Barta and Temple with polynomials for a quadratic-plus-quartic potential in a box

(a) A particle in the interval |x| < 1, with ψ = 0 on the boundary, has H = −d²/dx² + V with V = 4x² + 12x⁴ (ħ²/2m = 1). E₀ is its lowest energy. Enclose E₀.
(b) As in (a), with V = 4x² + 30x⁴.

Bounds are rounded outwards (lower ones down, upper ones up), the second level without V is rounded down, and energy variances are rounded up. Gaps and percentages come from the rounded numbers as printed.

(a) The ground state has no node, so work among even states. By symmetry all formulas are written for x > 0.

If ψ > 0 inside, Barta's inequality gives E₀ ≥ inf U, where U = Hψ/ψ.

For ψ = (1 − x²)(1 − x²/5) = 1 − 6x²/5 + x⁴/5, Hψ = 12/5 + 8x²/5 + 36x⁴/5 − 68x⁶/5 + 12x⁸/5, and
  (5 − x²)(U − 12/5) = 112x²/5 + 56x⁴ − 12x⁶ = x⁴(56 − 12x²) + 112x²/5 ≥ 0
so E₀ ≥ 12/5 = 2.4.

For ψ = (1 − x²)(1 − 13x²/20 + x⁴/4) = 1 − 33x²/20 + 9x⁴/10 − x⁶/4, Hψ = 33/10 − 34x²/5 + 129x⁴/10 − 81x⁶/5 + 49x⁸/5 − 3x¹⁰, and
  (20 − 13x² + 5x⁴)(U − 161/50) = 8/5 − 1407x²/50 + 1719x⁴/10 − 136x⁶ + 60x⁸ = (x² − 1/10)²[60(x² − 31/30)² + 2473/30] + 27/200 + 12x²/5 ≥ 0
so E₀ ≥ 161/50 = 3.22.

Without V the second level of this sector is 9π²/4 > 22. As
  V = 4x² + 12x⁴ ≥ 0
H's second level is E₁ ≥ 22 = ρ. If E₁ ≥ ρ, then (H − E₀)(H − ρ) ≥ 0, so a state of mean energy η < ρ and variance σ² gives Temple's bounds η − σ²/(ρ − η) ≤ E₀ ≤ η.

For ψ = 1 − 3x²/2 + x⁴/2, (H − 3)ψ = 5x²/2 + 9x⁴/2 − 16x⁶ + 6x⁸. Averaging over the normalized measure, ⟨xⁿ⟩ = 1/(n + 1). Then
  ‖ψ‖² = ⟨1 − 3x² + 13x⁴/4 − 3x⁶/2 + x⁸/4⟩ = 1 − 1 + 13/20 − 3/14 + 1/36 = 146/315
  (ψ, (H − 3)ψ) = ⟨5x²/2 + 3x⁴/4 − 43x⁶/2 + 129x⁸/4 − 17x¹⁰ + 3x¹²⟩ = 5/6 + 3/20 − 43/14 + 43/12 − 17/11 + 3/13 = 2711/15015
  ‖(H − 3)ψ‖² = ⟨25x⁴/4 + 45x⁶/2 − 239x⁸/4 − 114x¹⁰ + 310x¹² − 192x¹⁴ + 36x¹⁶⟩ = 5/4 + 45/14 − 239/36 − 114/11 + 310/13 − 64/5 + 36/17 = 479033/765765
so η = 3 + (2711/15015)/(146/315) = 70767/20878 and σ² = (479033/765765)/(146/315) − (8133/20878)² < 1.2. Thus E₀ ≥ 70767/20878 − 1.2/(22 − 70767/20878) > 3.325.

So 3.325 ≤ E₀ ≤ 3.390, a gap of 2.5% of the kinetic energy (2.56). Numerically (uncertified) E₀ ≈ 3.3791. On the same scale the lower bounds 2.400, 3.220 and 3.325 miss it by 38%, 6.2% and 2.1%, and the upper by 0.43%.

(b) For ψ = (1 − x²)(1 − x²/5) = 1 − 6x²/5 + x⁴/5, Hψ = 12/5 + 8x²/5 + 126x⁴/5 − 176x⁶/5 + 6x⁸, and
  (5 − x²)(U − 12/5) = 112x²/5 + 146x⁴ − 30x⁶ = x⁴(146 − 30x²) + 112x²/5 ≥ 0
so E₀ ≥ 12/5 = 2.4.

For ψ = (1 − x²)(1 − 7x²/8 + 3x⁴/8) = 1 − 15x²/8 + 5x⁴/4 − 3x⁶/8, Hψ = 15/4 − 11x² + 135x⁴/4 − 205x⁶/4 + 36x⁸ − 45x¹⁰/4, and
  (8 − 7x² + 3x⁴)(U − 53/15) = 26/15 − 499x²/15 + 1007x⁴/5 − 198x⁶ + 90x⁸ = (x² − 1/10)²[90(x² − 1)² + 149/2] + 53/600 + 43x²/30 ≥ 0
so E₀ ≥ 53/15 > 3.533.

As
  V = 4x² + 30x⁴ ≥ 0
H's second level is E₁ ≥ 22 = ρ.

For ψ = 1 − 3x²/2 + x⁴/2, (H − 4)ψ = −1 + 4x² + 22x⁴ − 43x⁶ + 15x⁸. Averaging over the normalized measure, ⟨xⁿ⟩ = 1/(n + 1). Then
  ‖ψ‖² = ⟨1 − 3x² + 13x⁴/4 − 3x⁶/2 + x⁸/4⟩ = 1 − 1 + 13/20 − 3/14 + 1/36 = 146/315
  (ψ, (H − 4)ψ) = ⟨−1 + 11x²/2 + 31x⁴/2 − 74x⁶ + 181x⁸/2 − 44x¹⁰ + 15x¹²/2⟩ = −1 + 11/6 + 31/10 − 74/7 + 181/18 − 4 + 15/26 = −23/4095
  ‖(H − 4)ψ‖² = ⟨1 − 8x² − 28x⁴ + 262x⁶ + 110x⁸ − 1772x¹⁰ + 2509x¹² − 1290x¹⁴ + 225x¹⁶⟩ = 1 − 8/3 − 28/5 + 262/7 + 110/9 − 1772/11 + 193 − 86 + 225/17 = 90037/58905
so η = 4 + (−23/4095)/(146/315) = 7569/1898 and σ² = (90037/58905)/(146/315) − (23/1898)² < 3.3. Thus E₀ ≥ 7569/1898 − 3.3/(22 − 7569/1898) > 3.804.

So 3.804 ≤ E₀ ≤ 3.988, a gap of 6.8% of the kinetic energy (2.72). Numerically (uncertified) E₀ ≈ 3.8885. On the same scale the lower bounds 2.400, 3.533 and 3.804 miss it by 55%, 13% and 3.1%, and the upper by 3.7%.